Contact wells on a ring

(a) A particle on a ring of length 5 has H = −d²/dx² − Σgᵢδ(x − xᵢ) (ħ²/2m = 1), with g = (2, 3, 3/2, 3/2) at the points 0, 1, 2, 4. Enclose the lowest energy E₀.
(b) As in (a), with g = (3, 3, 3/2, 3/2).

Bounds are rounded outwards (lower ones down, upper ones up). Gaps and percentages come from the rounded numbers as printed.

(a) At fixed values v on the wells, the least ∫(ψ′² + κ²ψ²) is κv·Mv. A stretch of length L adds coth κL to M's diagonal at both ends and −1/sinh κL between them. So E₀ ≥ −κ² exactly when κM − diag g ≥ 0, and as no off-diagonal entry is positive it is enough that κ(Mv)ᵢ ≥ gᵢvᵢ for one positive v. Rational e^κ makes M rational.

κ = ln 8 gives (coth, 1/sinh) = (65/63, 16/63) for L = 1 and (4097/4095, 128/4095) for L = 2. With v = (1, 1, 1, 1),
  (14/9) ln 8 ≥ 2, as (Mv)₁ = 130/63 − 16/63 − 16/63 = 14/9
  (14/9) ln 8 ≥ 3, as (Mv)₂ = −16/63 + 130/63 − 16/63 = 14/9
  (1022/585) ln 8 ≥ 3/2, as (Mv)₃ = −16/63 + 2774/1365 − 128/4095 = 1022/585
  (1022/585) ln 8 ≥ 3/2, as (Mv)₄ = −16/63 − 128/4095 + 2774/1365 = 1022/585
so E₀ ≥ −ln²8 > −4.33.

κ = ln(11/2) gives (coth, 1/sinh) = (125/117, 44/117) for L = 1 and (14657/14625, 968/14625) for L = 2. With v = (2, 4, 2, 1),
  (280/117) ln(11/2) ≥ 4, as (Mv)₁ = 500/117 − 176/117 − 44/117 = 280/117
  (824/117) ln(11/2) ≥ 12, as (Mv)₂ = −88/117 + 1000/117 − 88/117 = 824/117
  (964/375) ln(11/2) ≥ 3, as (Mv)₃ = −176/117 + 20188/4875 − 968/14625 = 964/375
  (5782/4875) ln(11/2) ≥ 3/2, as (Mv)₄ = −88/117 − 1936/14625 + 10094/4875 = 5782/4875
so E₀ ≥ −ln²(11/2) > −2.91.

κ = ln 5 gives (coth, 1/sinh) = (13/12, 5/12) for L = 1 and (313/312, 25/312) for L = 2. Then v = (1, 2, 1, 0) has Mv = (4/3, 7/2, 391/312, −155/312), and κv·Mv = (4/3 + 7 + 391/312) ln 5 < 2 + 12 + 3/2 = Σgv². So E₀ ≤ −ln²5 < −2.59.

So −2.91 ≤ E₀ ≤ −2.59, a gap of 12% of |E₀|. Numerically (uncertified) E₀ ≈ −2.737. On the same scale the lower bounds −4.33 and −2.91 miss it by 58% and 6.3%, and the upper by 5.4%.

(b) κ = ln 7 gives (coth, 1/sinh) = (25/24, 7/24) for L = 1 and (1201/1200, 49/1200) for L = 2. With v = (2, 2, 1, 1),
  (79/24) ln 7 ≥ 6, as (Mv)₁ = 25/6 − 7/12 − 7/24 = 79/24
  (79/24) ln 7 ≥ 6, as (Mv)₂ = −7/12 + 25/6 − 7/24 = 79/24
  (851/600) ln 7 ≥ 3/2, as (Mv)₃ = −7/12 + 817/400 − 49/1200 = 851/600
  (851/600) ln 7 ≥ 3/2, as (Mv)₄ = −7/12 − 49/1200 + 817/400 = 851/600
so E₀ ≥ −ln²7 > −3.79.

κ = ln 6 gives (coth, 1/sinh) = (37/35, 12/35) for L = 1 and (1297/1295, 72/1295) for L = 2. Then v = (3, 3, 1, 1) has Mv = (174/35, 174/35, 1262/1295, 1262/1295), and κv·Mv = (522/35 + 522/35 + 1262/1295 + 1262/1295) ln 6 < 27 + 27 + 3/2 + 3/2 = Σgv². So E₀ ≤ −ln²6 < −3.21.

So −3.79 ≤ E₀ ≤ −3.21, a gap of 18% of |E₀|. Numerically (uncertified) E₀ ≈ −3.221. On the same scale the lower bound misses it by 18%, and the upper by 0.34%.